Nine impenetrable particles of unequal masses

Point particles of masses 2, 4, 4, 2, 4, 4, 1, 1 and 4 keep that order in a hard box of length 1. H = −Σ(1/mᵢ)∂ᵢ², and ψ vanishes at every contact, so this is a billiard in a 9-simplex. Bound its ground energy E, in units of π².

Bounds are rounded outwards (lower ones down, upper ones up). Percentages come from the printed bounds.

Equal masses m are free fermions with E = 285/m, and adding mass lowers E, so 285/4 ≤ E ≤ 285.

Let s₀, …, s₉ be the gaps. Their product φ is positive, and its local energy Hφ/φ, whose minimum is a lower bound (Barta), is 1/(s₀s₁) + 1/(2s₁s₂) + 1/(2s₂s₃) + 1/(s₃s₄) + 1/(2s₄s₅) + 1/(2s₅s₆) + 2/(s₆s₇) + 2/(s₇s₈) + 1/(2s₈s₉). Apply AM–GM with the weights (8, 4, 4, 6, 4, 4, 8, 7, 5)/50. The resulting monomial is least at s = (8, 12, 8, 10, 10, 8, 12, 15, 12, 5)/100, so π²E ≥ 8×50³/(5⁵·7⁷·8³²·10²⁰·12⁴²·15¹⁵·16²⁴·20⁵)^(1/50), or E ≥ 74.48.

Dropping the kinetic energy of every (k + 1)-th particle turns it into a wall that may stand anywhere. A block between walls costs e/length², and by Hölder the blocks together cost at least (Σ∛e)³. Unequal blocks are triangles and tetrahedra, certified by finite elements. Their e and all cube roots are rounded down.

k | frozen particles | blocks' masses and e | cost
1 | 1, 3, 5, 7, 9 | (4) 1/4; (2) 1/2; (4) 1/4; (1) 1 | (0.629 + 0.793 + 0.629 + 1)³ ≥ 28.40
1 | 2, 4, 6, 8 | (2) 1/2; (4) 1/4; (4) 1/4; (1) 1; (4) 1/4 | (0.793 + 0.629 + 0.629 + 1 + 0.629)³ ≥ 49.83
2 | 1, 4, 7 | (4, 4) 5/4; (4, 4) 5/4; (1, 4) 2.812 | (1.077 + 1.077 + 1.411)³ ≥ 45.30
2 | 2, 5, 8 | (2) 1/2; (4, 2) 1.821; (4, 1) 2.812; (4) 1/4 | (0.793 + 1.221 + 1.411 + 0.629)³ ≥ 66.62
2 | 3, 6, 9 | (2, 4) 1.821; (2, 4) 1.821; (1, 1) 5 | (1.221 + 1.221 + 1.709)³ ≥ 71.52
3 | 1, 5, 9 | (4, 4, 2) 4.581; (4, 1, 1) 9.474 | (1.660 + 2.115)³ ≥ 53.79
3 | 2, 6 | (2) 1/2; (4, 2, 4) 4.446; (1, 1, 4) 9.474 | (0.793 + 1.644 + 2.115)³ ≥ 94.32
3 | 3, 7 | (2, 4) 1.821; (2, 4, 4) 4.581; (1, 4) 2.812 | (1.221 + 1.660 + 1.411)³ ≥ 79.06
3 | 4, 8 | (2, 4, 4) 4.581; (4, 4, 1) 6.327; (4) 1/4 | (1.660 + 1.849 + 0.629)³ ≥ 70.85

Each particle moves in k of its k + 1 rows, so E ≥ 28.40 + 49.83 ≥ 78.23, E ≥ (45.30 + 66.62 + 71.52)/2 ≥ 91.72 and E ≥ (53.79 + 94.32 + 79.06 + 70.85)/3 ≥ 99.34. From above, try Πsᵃ, with a power a for each gap.

gap | adjacent Σ1/m | a | Σ(1/m)/(2a − 1) | mean s
s₀ | 1/2 | 5/4 | 1/3 | 3.5/39.5 = 0.089
s₁ | 1/2 + 1/4 = 3/4 | 3/2 | 3/8 | 4/39.5 = 0.101
s₂ | 1/4 + 1/4 = 1/2 | 5/4 | 1/3 | 3.5/39.5 = 0.089
s₃ | 1/4 + 1/2 = 3/4 | 3/2 | 3/8 | 4/39.5 = 0.101
s₄ | 1/2 + 1/4 = 3/4 | 3/2 | 3/8 | 4/39.5 = 0.101
s₅ | 1/4 + 1/4 = 1/2 | 5/4 | 1/3 | 3.5/39.5 = 0.089
s₆ | 1/4 + 1 = 5/4 | 7/4 | 1/2 | 4.5/39.5 = 0.114
s₇ | 1 + 1 = 2 | 2 | 2/3 | 5/39.5 = 0.127
s₈ | 1 + 1/4 = 5/4 | 7/4 | 1/2 | 4.5/39.5 = 0.114
s₉ | 1/4 | 1 | 1/4 | 3/39.5 = 0.076

With Σ(2a + 1) = 39.5 and the fourth column's sum, Dirichlet's integral gives π²E ≤ 38.5×37.5×(97/24)/4. A polynomial factor improves on it:

degree | terms | E ≤ | excess over 99.34 | time
0 | 1 | 147.9 | 49% | 7 ms
1 | 10 | 146.5 | 47% | 8 ms
2 | 55 | 135.2 | 36% | 20 ms
3 | 220 | 132.1 | 33% | 0.1 s

So 99.34 ≤ E ≤ 132.1, where the lower bound is that of k = 3. The last trial state has the mean gaps (0.085, 0.098, 0.086, 0.098, 0.099, 0.087, 0.119, 0.138, 0.119, 0.071).